Ground-state positivity for the transverse-field Ising model on a square with a triangular roof

Each site has a spin ½ with Pauli matrices X, Y, Z, and a string is a product of these. Without a trial state, bound ⟨O⟩ from below in every ground state, for
  (a) H = −2Z₁Z₂ − 2Z₁Z₄ − 2Z₁Z₅ − 2Z₂Z₃ − 2Z₂Z₅ − 2Z₃Z₄ − 5X₁ − 5X₂ − X₃ − X₄ − X₅
    O = X₃
  (b) H = 2Z₁Z₂ + 2Z₁Z₄ + 2Z₁Z₅ + 2Z₂Z₃ + 2Z₂Z₅ + 2Z₃Z₄ − X₁ − X₂ − X₃ − X₄ − X₅
    O = X₃
  (c) H = Z₁Z₂ + Z₁Z₄ + Z₁Z₅ + Z₂Z₃ + Z₂Z₅ + Z₃Z₄ − 4X₁ − 4X₂ − 4X₃ − 4X₄ − 4X₅
    O = X₄

Lower bounds are rounded down. Percentages come from the rounded numbers as printed.

(a) No operator A can lower a ground state's energy E₀, so ⟨A†[H, A]⟩ = ⟨A†(H − E₀)A⟩ ≥ 0. Write Re for the Hermitian part. Squares have nonnegative means in any state. Take
  A₁ = 4Z₃ − iY₃
    [H, A₁] = 4Z₂X₃ + 4X₃Z₄ + 8iY₃ − 2Z₃
    Re(A₁†[H, A₁]) = −16 + 4Z₂Z₃ + 4Z₃Z₄ + 34X₃
  A₂ = 3Y₃ + iZ₃ − 2iZ₂X₃ − iX₃Z₄
    A₂†A₂ = 15 − 6X₃ − 12Z₂Z₃ − 6Z₃Z₄ + 4Z₂Z₄
Let W = 3Re(A₁†[H, A₁]) + A₂†A₂, and compare it with O term by term:
operator | coefficient in W | in 96·O
X₃ | 3·34 − 6 = 96 | 96
Z₂Z₃ | 3·4 − 12 = 0 | 0
Z₃Z₄ | 3·4 − 6 = 6 | 0
Z₂Z₄ | 4 | 0
1 | 3·(−16) + 15 = −33 | 0
So 96·O = W + 33 − 6Z₃Z₄ − 4Z₂Z₄. As ⟨W⟩ ≥ 0 and no string's mean exceeds 1 in size, ⟨O⟩ ≥ (33 − 6 − 4)/96 = 23/96 ≥ 0.2395.

Numerically (uncertified) the mean is 0.438, of which the bound proves 55%.

(b) Take
  A₁ = Y₃ + 4iZ₃
    [H, A₁] = −4iZ₂X₃ − 4iX₃Z₄ − 2iZ₃ − 8Y₃
    Re(A₁†[H, A₁]) = −16 − 4Z₂Z₃ − 4Z₃Z₄ + 34X₃
Let W = 7Re(A₁†[H, A₁]):
operator | in W | in 238·O
X₃ | 7·34 = 238 | 238
Z₂Z₃ | 7·(−4) = −28 | 0
Z₃Z₄ | 7·(−4) = −28 | 0
1 | 7·(−16) = −112 | 0
So 238·O = W + 112 + 28Z₂Z₃ + 28Z₃Z₄. Thus ⟨O⟩ ≥ (112 − 28 − 28)/238 = 4/17 ≥ 0.2352.

Numerically the mean is 0.317, of which the bound proves 74%.

(c) Take
  A₁ = 7Z₄ − 6iY₄
    [H, A₁] = −12Z₁X₄ − 12Z₃X₄ + 56iY₄ − 48Z₄
    Re(A₁†[H, A₁]) = −672 − 72Z₁Z₄ − 72Z₃Z₄ + 680X₄
  A₂ = 9 − 9X₄ + 2Z₁Z₄ + Z₃Z₄ + iZ₃Y₄
    A₂†A₂ = 168 − 160X₄ + 36Z₁Z₄ + 36Z₃Z₄ + 4Z₁Z₃ + 4Z₁Z₃X₄
Let W = Re(A₁†[H, A₁]) + 2A₂†A₂:
operator | in W | in 360·O
X₄ | 680 + 2·(−160) = 360 | 360
Z₁Z₄ | −72 + 2·36 = 0 | 0
Z₃Z₄ | −72 + 2·36 = 0 | 0
Z₁Z₃ | 2·4 = 8 | 0
Z₁Z₃X₄ | 2·4 = 8 | 0
1 | −672 + 2·168 = −336 | 0
So 360·O = W + 336 − 8Z₁Z₃ − 8Z₁Z₃X₄. Thus ⟨O⟩ ≥ (336 − 8 − 8)/360 = 8/9 ≥ 0.8888.

Numerically the mean is 0.983, of which the bound proves 90%.